Bounds on the magnetization curve of the spin-1/2 Heisenberg antiferromagnet on a six-coordinated tetragonal net, J = (1, 1, 3/4)

Spins 1/2 sit on an infinite six-coordinated tetragonal net. Its 3D cell has four sites (A1 to A4), and A4(0,0,1) is A4 shifted by (0,0,1) cells. Each cell's twelve bonds form three symmetry classes:
class 1, J₁ = 1: A1–A4, A1–A4(0,0,1), A2–A3, A2–A3(0,0,1) (making chains)
class 2, J₂ = 1: A1–A2, A1–A3(−1,0,1), A2–A4(0,−1,0), A3–A4(1,−1,0) (making chains)
class 3, J₃ = 3/4: A1–A1(1,0,0), A2–A2(0,1,0), A3–A3(0,1,0), A4–A4(1,0,0) (making chains)
H = Σ J Sᵢ·Sⱼ − h Σ Sᶻᵢ counts each bond once, with ħ = 1. Bound the ground-state energy per site e at every h ≥ 0, and the field h* at which all spins become polarized.

Decimal bounds and ranges are rounded outwards (lower ends down, upper ends up). Gaps and the trial energy's size come from the rounded bounds.

Let c₁, c₂, c₃ be the mean of ⟨S·S⟩ over each class, and m that of ⟨Sᶻ⟩. Then e = c₁ + c₂ + (3/4)c₃ − hm. A piece with total spin T has Tᶻ ≤ T, so any rising line under its levels, plotted against T, is an operator inequality in Tᶻ. Averaged over the piece's symmetry copies, it holds for these means in any state. S₁, S₂, … are a piece's spins as listed, and a sum of spins shares its letter with its quantum number.

The bond A1–A4 has levels −3/4, 1/4 at T = 0, 1, so c₁ ≥ max[−3/4, 2m − 3/4].
The bond A1–A2 likewise gives c₂ ≥ max[−3/4, 2m − 3/4].
The bond A1–A1(1,0,0) likewise gives c₃ ≥ max[−3/4, 2m − 3/4].
(a) On the six-arm star {A1, A2, A4, A1(1,0,0), A1(−1,0,0), A4(0,0,1), A3(−1,0,1)}, K = S₂+…+S₇ and T = S₁+K give S₁·K = (1/2)T(T+1) − (1/2)K(K+1) − 3/8. Its lowest level for each T is −1, −3/2, −2, 3/2 at T = 1/2, 3/2, 5/2, 7/2, and Tᶻ averages to 7m. So
  2c₁ + 2c₂ + 2c₃ ≥ max[−2, (49/2)m − 43/4].
(b) On the square {A1, A2(−1,0,0), A1(−1,0,0), A3(−1,0,1)} (opposite corners first), K = S₁+S₂, L = S₃+S₄ and T = K+L give K·L = (1/2)T(T+1) − (1/2)L(L+1) − (1/2)K(K+1). Its lowest level for each T is −2, −1, 1 at T = 0, 1, 2, and Tᶻ averages to 4m. So
  c₁ + 2c₂ + c₃ ≥ max[−2, 4m − 2, 8m − 3].

Minimizing e under these, with c₁ ≤ 1/4, c₂ ≤ 1/4, c₃ ≤ 1/4 and |m| ≤ 1/2, gives a broken line:
h | optimal c₁, c₂, c₃ | optimal m | e ≥
0 to 1 | −5/8, −5/8, 1/4 | 1/16 | −17/16 − (1/16)h
1 to 3/2 | −1/2, −1/2, 0 | 1/8 | −1 − (1/8)h
3/2 to 7/2 | −3/8, −1/4, −3/8 | 3/16 | −29/32 − (3/16)h
7/2 to 11/2 | −1/4, −1/4, −1/4 | 1/4 | −11/16 − (1/4)h
above 11/2 | 1/4, 1/4, 1/4 | 1/2 | 11/16 − (1/2)h
As e is concave in h, and its slope is at least −1/2, only the corners need proof, each by a positive combination of the inequalities:
  h = 0: e = (1/4)(−c₃) + (c₁ + c₂ + c₃) ≥ −1/16 − 1 = −17/16
  h = 1: e = (1/4)(c₁ − 2m) + (1/4)(c₂ − 2m) + (3/4)(c₁ + c₂ + c₃) ≥ −3/16 − 3/16 − 3/4 = −9/8
  h = 3/2: e = (1/4)(c₁ − 2m) + (1/2)(c₁ + c₂ + c₃) + (1/4)(c₁ + 2c₂ + c₃ − 4m) ≥ −3/16 − 1/2 − 1/2 = −19/16
  h = 7/2: e = (1/2)(c₁ − 2m) + (1/4)(c₃ − 2m) + (1/2)(c₁ + 2c₂ + c₃ − 4m) ≥ −3/8 − 3/16 − 1 = −25/16
  h = 11/2: e = (c₁ − 2m) + (c₂ − 2m) + (3/4)(c₃ − 2m) ≥ −3/4 − 3/4 − 9/16 = −33/16

Trial states give upper bounds. In the cone state the spins have azimuth 0° at A1, 180° at A2, 0° at A3, 180° at A4, advancing by 180°, 180° and 0° per cell along the axes, and one polar angle θ. So e ≤ −(11/16) sin²θ + (11/16) cos²θ − (1/2)h cos θ, which is least at cos θ = (2/11)h, up to 1.
State 1 has all spins up: c₁ = 1/4, c₂ = 1/4, c₃ = 1/4 and m = 1/2, so e ≤ 11/16 − (1/2)h.

The pieces are added one at a time below. Gaps are relative to 0.687, the size of the trial energy at h = 0. The last column is what the inequalities allow once e is at most the trial energy, before that is rounded.
h | e ≥ from bonds | with (a) | with (b) | e ≤ | gap | m over its saturated value
0 | −2.063 | −1.063 | −1.063 | −0.687 (cone) | 55% | ≤ 0.50
1 | −2.063 | −1.125 | −1.125 | −0.732 (cone) | 57% | ≤ 0.60
2 | −2.063 | −1.334 | −1.282 | −0.869 (cone) | 60% | ≤ 0.69
3 | −2.063 | −1.542 | −1.469 | −1.096 (cone) | 54% | 0.02 to 0.78
4 | −2.063 | −1.750 | −1.688 | −1.414 (cone) | 40% | 0.19 to 0.87
5 | −2.063 | −1.959 | −1.938 | −1.823 (cone) | 17% | 0.36 to 0.96

Above h = 11/2 the lower bound equals the polarized state's energy, so h* ≤ 11/2 = 5.5. The cone is lower than that state up to h = 11/2. So h* = 11/2 exactly.